Limits on short-range order in an alloy on the breathing square lattice

The infinite breathing square lattice has sites (0,0), (3,0), (0,3), (3,3), repeated with periods (7,0) and (0,7), with metric R² = x² + y². A fraction θ of the sites hold solute atoms (n = 1), and the rest host atoms (n = 0). Each symmetry class of pairs has a mean P = ⟨nᵢnⱼ⟩ and a Warren–Cowley parameter α = (P − θ²)/(θ − θ²).

class | R² | example | pairs per site
1 | 9 | (0,0) to (3,0) | 1
2 | 16 | (−4,0) to (0,0) | 1
3 | 18 | (0,0) to (3,3) | 1/2

Bound α₃ from both sides, over all arrangements with (θ, α₁, α₂) = (1/5, 0.75, 0.4), (1/2, −0.05, −0.3) or (1/4, 0.15, 0.8).

An inequality that holds in every state of a small cluster can be averaged over all the cluster's symmetry images. That makes it a linear constraint on the moments (θ, P₁, P₂, P₃) in any configuration, periodic or not. Below, a, b, c, … are the values on a cluster's sites, in order, and brackets give the classes of their pairs. Coexisting domains of periodic structures attain any weighted mean of their moments.

For (1/5, 0.75, 0.4), P = (1 + 4α)/25.
Trivially P₁ ≥ 0, so α₁ ≥ −1/4. Let I be the pure host, with moments (0, 0, 0, 0). Let II be solute atoms only where x − y ≡ 4 mod 7 (4-site cell), with moments (1/4, 0, 0, 0). The mixture (1/5) I + (4/5) II attains it.
On the pair a (0,0), b (3,0) [in class 1], L₁ = ⟨b(1−a)⟩ = θ − P₁ ≥ 0.
P₁ = θ − L₁ ≤ 1/5, so α₁ ≤ 1. Let III be the pure solute, with moments (1, 1, 1, 1). The mixture (4/5) I + (1/5) III attains it.

Now fix α₁ = 0.75, so that P₁ = 4/25.
Trivially P₂ ≥ 0, so α₂ ≥ −1/4. Let IV be solute atoms only where x + y ≡ 0, 6 mod 7 (4-site cell), with moments (1/2, 0, 0, 1/2). Let V be solute atoms only where x + y ≡ 0, 3, 6 mod 14 (8-site cell), with moments (1/2, 1/2, 0, 1/2). The mixture (3/5) I + (2/25) IV + (8/25) V attains it.
On (−4,0), (0,0) [in class 2], L₂ = ⟨a(1−b)⟩ = θ − P₂ ≥ 0.
P₂ = θ − L₂ ≤ 1/5, so α₂ ≤ 1. Let VI be solute atoms only where x + y ≡ 0 mod 2 (8-site cell), with moments (1/2, 0, 1/2, 1/2). The mixture (19/25) I + (2/25) VI + (4/25) III attains it.

Now fix α₂ = 0.4, so that P₁ = 4/25 and P₂ = 13/125.
On the right triangle a (0,0), b (3,0), c (0,3) [ab, ac in class 1; bc in 3], the integer N = b+c−a has ⟨N⟩ = θ and ⟨N²⟩ = 3θ − 4P₁ + 2P₃, so N(N−1) ≥ 0 gives L₃ = θ − 2P₁ + P₃ ≥ 0.
P₃ = 2P₁ + L₃ − θ ≥ 3/25, so α₃ ≥ 1/2. Let VII be solute atoms only where 2x + y ≡ 0, 2, 3, 13 mod 14 (8-site cell), with moments (1/2, 1/4, 0, 0). The mixture (88/125) I + (4/25) VII + (4/125) V + (13/125) III attains it.
On (0,0), (3,3) [in class 3], L₄ = ⟨b(1−a)⟩ = θ − P₃ ≥ 0.
P₃ = θ − L₄ ≤ 1/5, so α₃ ≤ 1. The mixture (88/125) I + (2/25) IV + (14/125) V + (13/125) III attains it. These bounds on α₃ span 40% of a lone pair's range, −1/4 to 1. They rule out α₃ = 0.

For (1/2, −0.05, −0.3), P = (1 + α)/4, so P₁ = 19/80 and P₂ = 7/40.
On the sites of L₃, (a+b+c−1)(a+b+c−2) ≥ 0 gives L₅ = 1 − 3θ + 2P₁ + P₃ ≥ 0.
P₃ = 3θ + L₅ − 1 − 2P₁ ≥ 1/40, so α₃ ≥ −9/10. Let VIII be solute atoms only where y ≡ 0 mod 2 (8-site cell), with moments (1/2, 1/4, 1/2, 0). The mixture (1/20) VI + (13/20) VII + (3/10) VIII attains it.
P₃ = θ − L₄ ≤ 1/2, so α₃ ≤ 1. The mixture (7/40) I + (21/40) IV + (1/8) V + (7/40) III attains it. These bounds on α₃ span 95% of a lone pair's range, −1 to 1.

For (1/4, 0.15, 0.8), P = (1 + 3α)/16, so P₁ = 29/320 and P₂ = 17/80.
Trivially P₃ ≥ 0, so α₃ ≥ −1/3. Let IX be solute atoms only at (−4,−4), (0,−4), (−4,0), (0,0), with periods (14,0), (0,14) (16-site cell), with moments (1/4, 0, 1/4, 0). The mixture (29/80) I + (11/40) IX + (3/40) VII + (23/80) VIII attains it.
P₃ = θ − L₄ ≤ 1/4, so α₃ ≤ 1. The mixture (189/320) I + (3/40) IV + (39/160) VI + (29/320) III attains it. These bounds on α₃ span 100% of a lone pair's range, −1/3 to 1.

The searches whose results were kept took under 0.01 s, with candidate clusters and inequalities already listed.